Local energies for Rydberg atoms with blockade on a wheel with seven spokes

The bonds ⟨ij⟩ are 1–2, 1–7, 1–8, 2–3, 2–8, 3–4, 3–8, 4–5, 4–8, 5–6, 5–8, 6–7, 6–8, 7–8. Each atom is 0 or 1 (excited, at energy δ), and bonded atoms are never both excited. Each allowed flip has amplitude −g. Enclose the lowest eigenvalue E₀ for
  (a) g = 2; δ = −3 on site 8 and −1 elsewhere
  (b) g = 3 on site 8 and 1 elsewhere; δ = 1

Bounds are rounded outwards (lower ones down, upper ones up). Percentages come from the rounded numbers as printed.

(a) No off-diagonal element is positive, so by Perron–Frobenius some ground state is nonnegative and has every symmetry. Up to the site permutations (1 2 3 4 5 6 7) and (1 2)(3 7)(4 6), the amplitudes (with their weights) are ψ₁ on 00000000 (1), ψ₂ on 10000000 (7), ψ₃ on 00000001 (1), ψ₄ on 10100000 (7), ψ₅ on 10010000 (7), ψ₆ on 10101000 (7). The weight w counts the configurations that share an amplitude. H is symmetric for the squared norm Σ wψ², and ⟨H⟩ = Σ wψ(Hψ)/Σ wψ². On the amplitudes, H acts as
  (Hψ)₁ = −14ψ₂ − 2ψ₃
  (Hψ)₂ = −2ψ₁ − ψ₂ − 4ψ₄ − 4ψ₅
  (Hψ)₃ = −2ψ₁ − 3ψ₃
  (Hψ)₄ = −4ψ₂ − 2ψ₄ − 4ψ₆
  (Hψ)₅ = −4ψ₂ − 2ψ₅ − 2ψ₆
  (Hψ)₆ = −4ψ₄ − 2ψ₅ − 3ψ₆
The row sums are −16, −11, −5, −10, −8, −9, so E₀ ≥ −16 (Gershgorin).

For any positive ψ, the lowest level is a weighted average of the entry-by-entry ratios Hψ/ψ, as the overlap of ψ with that nonnegative ground state shows. So the least ratio is a lower bound (Barta), while ⟨H⟩ is an upper bound. ψ = (4, 3, 1, 3, 2, 2) gives Hψ = (−44, −31, −11, −26, −20, −22), with ratios of about −11, −10.33, −11, −8.67, −10, −11. The least gives E₀ ≥ −11, and ⟨H⟩ = (−176 − 651 − 11 − 546 − 280 − 308)/(16 + 63 + 1 + 63 + 28 + 28) = −1972/199 ≤ −9.9095.

ψ = (9, 6, 3, 5, 4, 4) gives Hψ = (−90, −60, −27, −50, −40, −40), with ratios −10, −10, −9, −10, −10, −10. The least gives E₀ ≥ −10, and ⟨H⟩ = (−810 − 2520 − 81 − 1750 − 1120 − 1120)/(81 + 252 + 9 + 175 + 112 + 112) = −2467/247 ≤ −9.9878.

Hence −10 ≤ E₀ ≤ −9.9878, a gap of 0.17% of the trial energy's depth below the best unsymmetrized configuration (at −3). Numerically (uncertified) E₀ ≈ −9.9897, so the lower bound has 84% of the slack.

(b) Now
  (Hψ)₁ = −7ψ₂ − 3ψ₃
  (Hψ)₂ = −ψ₁ + ψ₂ − 2ψ₄ − 2ψ₅
  (Hψ)₃ = −3ψ₁ + ψ₃
  (Hψ)₄ = −2ψ₂ + 2ψ₄ − 2ψ₆
  (Hψ)₅ = −2ψ₂ + 2ψ₅ − ψ₆
  (Hψ)₆ = −2ψ₄ − ψ₅ + 3ψ₆
The row sums are −10, −4, −2, −2, −1, 0, so E₀ ≥ −10.

ψ = (6, 2, 4, 1, 1, 1) gives Hψ = (−26, −8, −14, −4, −3, 0), with ratios of about −4.33, −4, −3.5, −4, −3, 0. The least gives E₀ ≥ −13/3 ≥ −4.3334, and ⟨H⟩ = (−156 − 112 − 56 − 28 − 21)/(36 + 28 + 16 + 7 + 7 + 7) = −373/101 ≤ −3.6930.

ψ = (17, 5, 11, 2, 2, 1) gives Hψ = (−68, −20, −40, −8, −7, −3), with ratios of about −4, −4, −3.64, −4, −3.5, −3. The least gives E₀ ≥ −4, and ⟨H⟩ = (−1156 − 700 − 440 − 112 − 98 − 21)/(289 + 175 + 121 + 28 + 28 + 7) = −2527/648 ≤ −3.8996.

ψ = (90, 27, 55, 11, 10, 5) gives Hψ = (−354, −105, −215, −42, −39, −17), with ratios of about −3.93, −3.89, −3.91, −3.82, −3.9, −3.4. The least gives E₀ ≥ −59/15 ≥ −3.9334, and ⟨H⟩ = (−31860 − 19845 − 11825 − 3234 − 2730 − 595)/(8100 + 5103 + 3025 + 847 + 700 + 175) ≤ −3.9046.

Hence −3.9334 ≤ E₀ ≤ −3.9046, a gap of 0.74% of the trial energy's depth below the best unsymmetrized configuration (at 0). Numerically E₀ ≈ −3.9055, so the lower bound has 97% of the slack.